Spectral gap of a quantum graph with 14 vertices and 17 wires

The wires are AB, AC, AD, BE, BL, CE, CF, DG, DM, EG, FN, GK, HJ of length 1; FH, GI, HK, JK of length 3. The Hamiltonian is −d²/dx², with ψ continuous and outgoing slopes that add up to zero at each vertex, so λ₁ = 0. Bound the gap λ₂. How far does it rise when two vertices are merged?

Bounds are rounded outwards (lower ones down, upper ones up). Percentages and ratios come from the printed bounds.

Cutting BL, DM, FN or GI disconnects the graph, so rearrangement compares it only with an interval of the same length 25 (Nicaise): λ₂ ≥ π²/625 ≥ 0.0157.

From above, take ψ linear on each wire, with A = −6, B = −7, C = −4, D = −6, E = −6, F = 0, G = −4, H = 11, I = −10, J = 12, K = 4, L = −8, M = −7, N = 0.

wire | ℓ | ∫ψ′² | ∫ψ | ∫ψ²
AB | 1 | 1 | −13/2 | 127/3
AC | 1 | 4 | −5 | 76/3
AD | 1 | 0 | −6 | 36
BE | 1 | 1 | −13/2 | 127/3
BL | 1 | 1 | −15/2 | 169/3
CE | 1 | 4 | −5 | 76/3
CF | 1 | 16 | −2 | 16/3
DG | 1 | 4 | −5 | 76/3
DM | 1 | 1 | −13/2 | 127/3
EG | 1 | 4 | −5 | 76/3
FH | 3 | 121/3 | 33/2 | 121
FN | 1 | 0 | 0 | 0
GI | 3 | 12 | −21 | 156
GK | 1 | 64 | 0 | 16/3
HJ | 1 | 1 | 23/2 | 397/3
HK | 3 | 49/3 | 45/2 | 181
JK | 3 | 64/3 | 24 | 208
all | 25 | 191 | −3/2 | 3389/3

With its mean removed, λ₂ ≤ 191/(3389/3 − (−3/2)²/25) = 57300/338873 ≤ 0.1691.

On all such functions, ∫ψ′² − 0.15∫ψ² has the diagonal (2.85, 2.85, 2.85, 2.85, 2.85, 2.083, 3.033, 1.317, 0.1833, 1.133, 1.317, 0.95, 0.95, 0.95) and the off-diagonals −1.025 for ℓ = 1 and −0.4083 for ℓ = 3. Of its pivots 2.85, 2.48, 2.43, 2.35, 1.80, 1.48, 1.69, 1.20, 0.084, 0.248, −3.49, 0.302, 0.284, 0.393, one is negative, so these functions' gap exceeds 0.15. The rest of a general ψ vanishes at the vertices, adds its energy without a cross term, and costs at least π²/9. By Cauchy–Schwarz, 1/λ₂ ≤ 1/0.15 + 9/π², so λ₂ ≥ 0.1319. Dividing the wires into equal elements, the same two arguments give:

length | nodes | lower | upper | width/upper | time
1 | 22 | 0.1547 | 0.1573 | 1.7% | 1 ms
1/2 | 47 | 0.15507 | 0.15570 | 0.40% | 3 ms
1/4 | 97 | 0.15516 | 0.15532 | 0.10% | 6 ms
1/8 | 197 | 0.155182 | 0.155221 | 0.025% | 20 ms

On a wire of length ℓ, a solution of energy k² is fixed by its end values, which allows an exact count. The number of levels below k² is Σ⌊kℓ/π⌋ plus the number of negative Gaussian pivots of the vertex matrix with diagonal Σ cot kℓ and off-diagonals −1/sin kℓ.

Here every kℓ is below π, so only the pivots count.

k | pivots, A to N | count
0.39394 | 7.22, 6.28, 6.14, 5.95, 4.53, 3.68, 4.16, 2.88, 0.127, 0.417, −19.9, 0.587, 0.0025, 0.0042 | 1
0.39395 | 7.22, 6.28, 6.14, 5.95, 4.53, 3.68, 4.16, 2.88, 0.127, 0.417, −20.0, 0.587, 0.0019, −0.272 | 2

The count alone gives 0.1551887 ≤ λ₂ ≤ 0.1551967, and its lower bound is 9.9 times the first one.

Merging is one constraint, so the new gap lies between λ₂ and λ₃. The same count gives λ₃ ≤ 0.2257, and is repeated for seven of the 91 pairs, starting where the trial ψ differs most.

merged | trial ψ at its vertices | new λ₂ ≥ | new λ₂ ≤ | change of midpoint
I with J | −10, 12 | 0.19558 | 0.19559 | +26%
E with H | −6, 11 | 0.21767 | 0.21768 | +40%
A with K | −6, 4 | 0.18343 | 0.18344 | +18%
H with K | 11, 4 | 0.17609 | 0.17610 | +13%
C with N | −4, 0 | 0.16193 | 0.16194 | +4.3%
I with M | −10, −7 | 0.15673 | 0.15674 | +0.99%
B with D | −7, −6 | 0.15549 | 0.15550 | +0.19%

Among these, the largest rise is 40%, for E with H.